Sums of squares for the gap of a 6-state chain with a matrix-product ground state

On an infinite chain with the states |0⟩, |1⟩, |2⟩, |3⟩, |4⟩, |5⟩, Ω has amplitudes ⋯A(s₁)A(s₂)⋯, where
A(0) = [[0,0,0], [0,0,1], [0,0,0]]
A(1) = [[0,0,1], [0,0,0], [0,1,0]]
A(2) = [[0,0,0], [0,0,0], [1,0,0]]
A(3) = [[1,0,0], [0,−1,0], [0,0,0]]
A(4) = [[0,1,0], [0,0,0], [0,0,0]]
A(5) = [[0,0,0], [0,1,0], [0,0,1]]
In H = Σhᵢ, each h projects 2 adjacent sites on the kernel of their density matrix in Ω. Bound the bulk gap Δ.

All bounds are rounded outwards (lower ones down, upper ones up). The percentage width comes from the printed bounds, as does the percentage after “at least”, which is rounded down.

The entries of A(s₁)A(s₂) give the 2-site states that occur in Ω:
(1,1): |12⟩ + |33⟩
(1,2): |11⟩ + |34⟩ − |43⟩ + |45⟩
(1,3): |15⟩ + |31⟩ + |40⟩
(2,1): |02⟩
(2,2): |01⟩ + |33⟩ − |35⟩ − |53⟩ + |55⟩
(2,3): |05⟩ − |30⟩ + |50⟩
(3,1): |23⟩ + |52⟩
(3,2): −|13⟩ + |15⟩ + |24⟩ + |51⟩
(3,3): |10⟩ + |21⟩ + |55⟩
They span 9 of 36 dimensions. Products of length 2 span all 3×3 matrices and 3 sites have exactly 9 zero-energy states. So on any longer stretch those differ only by their end indices, and Ω is the infinite chain's only one. The range of h, split into the parts P that it does not mix, is the orthogonal complement, spanned by these orthogonal vectors (squared norms in brackets):
P₁: φ₁ = |00⟩ (1); φ₂ = |03⟩ (1); φ₃ = |04⟩ (1); φ₄ = |14⟩ (1); φ₅ = |20⟩ (1); φ₆ = |22⟩ (1); φ₇ = |25⟩ (1); φ₈ = |32⟩ (1); φ₉ = |41⟩ (1); φ₁₀ = |42⟩ (1); φ₁₁ = |44⟩ (1); φ₁₂ = |54⟩ (1)
P₂: φ₁₃ = |01⟩ + |35⟩ (2); φ₁₄ = |10⟩ − |21⟩ (2); φ₁₅ = |12⟩ − |33⟩ − |53⟩ (3); φ₁₆ = |01⟩ + |10⟩ + |21⟩ − |35⟩ − 2|55⟩ (8); φ₁₇ = 9|01⟩ − 3|10⟩ + 8|12⟩ − 3|21⟩ − 8|33⟩ − 9|35⟩ + 16|53⟩ + 6|55⟩ (600)
P₃: φ₁₈ = |05⟩ + |30⟩ (2); φ₁₉ = |05⟩ − |30⟩ − 2|50⟩ (6)
P₄: φ₂₀ = |11⟩ − |34⟩ (2); φ₂₁ = |43⟩ + |45⟩ (2); φ₂₂ = |11⟩ + |34⟩ + |43⟩ − |45⟩ (4)
P₅: φ₂₃ = |13⟩ + |24⟩ (2); φ₂₄ = |31⟩ − |40⟩ (2); φ₂₅ = |13⟩ − |24⟩ + 2|51⟩ (6); φ₂₆ = 2|13⟩ + 6|15⟩ − 2|24⟩ − 3|31⟩ − 3|40⟩ − 2|51⟩ (66)
P₆: φ₂₇ = |23⟩ − |52⟩ (2)

The transfer map E(X) = ΣA(s)XA(s)ᵀ is [[1,1,1], [0,2,1], [1,1,1]] on X₁₁,X₂₂,X₃₃, −1 on X₁₂ (likewise transposed) and [[0,1], [0,1]] on X₁₃,X₃₂ (likewise transposed). From (x + 1)²x³(x − 1)³(x − 3) = 0 its top eigenvalue is λ = 3, with left eigenvector L = diag(1, 3, 2) and right R = diag(1, 1, 1). The next in modulus is 1, so the correlation length is 0.910.

Upper bound. Superpose, with phases zˣ = e^(ikx), the states in which site x has B in place of A, where B(0) = 3e₂₃, B(1) = 0, B(2) = −2e₃₁, B(3) = −2e₁₁ − 3e₂₂, B(4) = 0, B(5) = 3e₂₂ in matrix units eᵢⱼ. A term of H feels only the copies with B under it, and each φ with N ≠ 0 contributes:
φ | N = ⟨φ|BA + zAB⟩ | tr(N†LNR)/‖φ‖²
φ₁₃ | −3ze₂₂ | 27/2
φ₁₄ | (2+3z)e₃₃ | 13 + 12 cos k
φ₁₅ | 2e₁₁ | 4/3
φ₁₆ | −3ze₂₂ + (−2+3z)e₃₃ | 53/8 − 3 cos k
φ₁₇ | 16e₁₁ − 27ze₂₂ + (6−9z)e₃₃ | 2677/600 − (9/25) cos k
φ₁₈ | −3ze₂₃ | 27/2
φ₁₉ | −3ze₂₃ | 9/2
φ₂₀ | 2e₁₂ | 2
φ₂₂ | (−2−6z)e₁₂ | 10 + 6 cos k
φ₂₃ | (−2−3z)e₃₂ | 13 + 12 cos k
φ₂₄ | (−2−3z)e₁₃ | 13/2 + 6 cos k
φ₂₅ | (2−3z)e₃₂ | 13/3 − 4 cos k
φ₂₆ | (6−9z)e₁₃ + (4+12z)e₃₂ | 437/66 + (14/11) cos k
φ₂₇ | −2e₃₁ | 4
The sum 28428/275 + (8226/275) cos k, over λ²tr(LR) = 54, is the energy per site: 6109/2475 at k = 0. Less their component 7/6 along Ω, copies 0,1,2,3 sites apart overlap by 137/36, 55/36, 55/108, 55/324, and the Fourier sum of all overlaps is the squared norm per site, 151/18. So Δ ≤ 0.295. The single mode Σₓe^(ikx)(Oₓ − ⟨O⟩)Ω with O = |3⟩⟨4| and k = π gives 139/225. Optimizing B on 1, 2 sites (45, 270 parameters, 0.2 s) gives Δ ≤ 0.279, 0.252 at k = 0.

Lower bounds. Let εₘ be the least nonzero level of m consecutive terms with open ends. Terms more than 1 apart commute, so their products are ≥ 0, and ‖h‖ ≤ 1. Squaring the block and adding its translates, as Knabe did, then gives Δ ≥ (mεₘ − 1)/(m − 1), which no length below makes positive. More flexibly, a semidefinite program makes Σᵢⱼhᵢhⱼ/(m − |i − j|) − γΣhᵢ/m + Y⊗1 − 1⊗Y ≥ 0 on the block, where Y acts on the excited states of m − 1 terms, within each class of strings that they connect. Over all translates Y cancels and only distant products are missing, so H² ≥ γH and Δ ≥ γ.
m | largest matrix | εₘ ≥ | unknowns in Y | γ | seconds
2 | 39 | 0.2824 | 47 | fails (≈ −0.18) | 0.1
3 | 218 | 0.2907 | 2442 | 0.220 | 9

What mattered at m = 3. Each version of that inequality is limited by a worst block state (uncertified), whose products at distance 0, 1, … add up to about the best γ, in units of its energy. With Y = 0 it has 26, 52, 22% of its energy on successive terms, whereas Y forces equal shares.
version | % of its energy in the leading parts of h | products by distance | γ
Y = 0 | P₁: 41, P₂: 32, P₅: 12, P₆: 11, the rest: 4 | 1.000, −1.059, 0.031 | none
no products beyond distance 1 | P₁: 39, P₅: 21, P₂: 18, P₄: 13, the rest: 9 | 1.0000, −0.9647 | 0.0352
full | P₁: 40, P₅: 21, P₂: 19, P₄: 11, the rest: 9 | 1.000, −0.856, 0.077 | 0.220
The best trial state puts 41, 18, 1, 11, 22, 7% of its energy in P₁, P₂, P₃, P₄, P₅, P₆.

So 0.220 ≤ Δ ≤ 0.252, a width of 13% of the upper bound. The level ε₃ exceeds Δ by at least 15%. A ring of 5 sites has gap 0.256 (uncertified), but these bounds are for the infinite chain.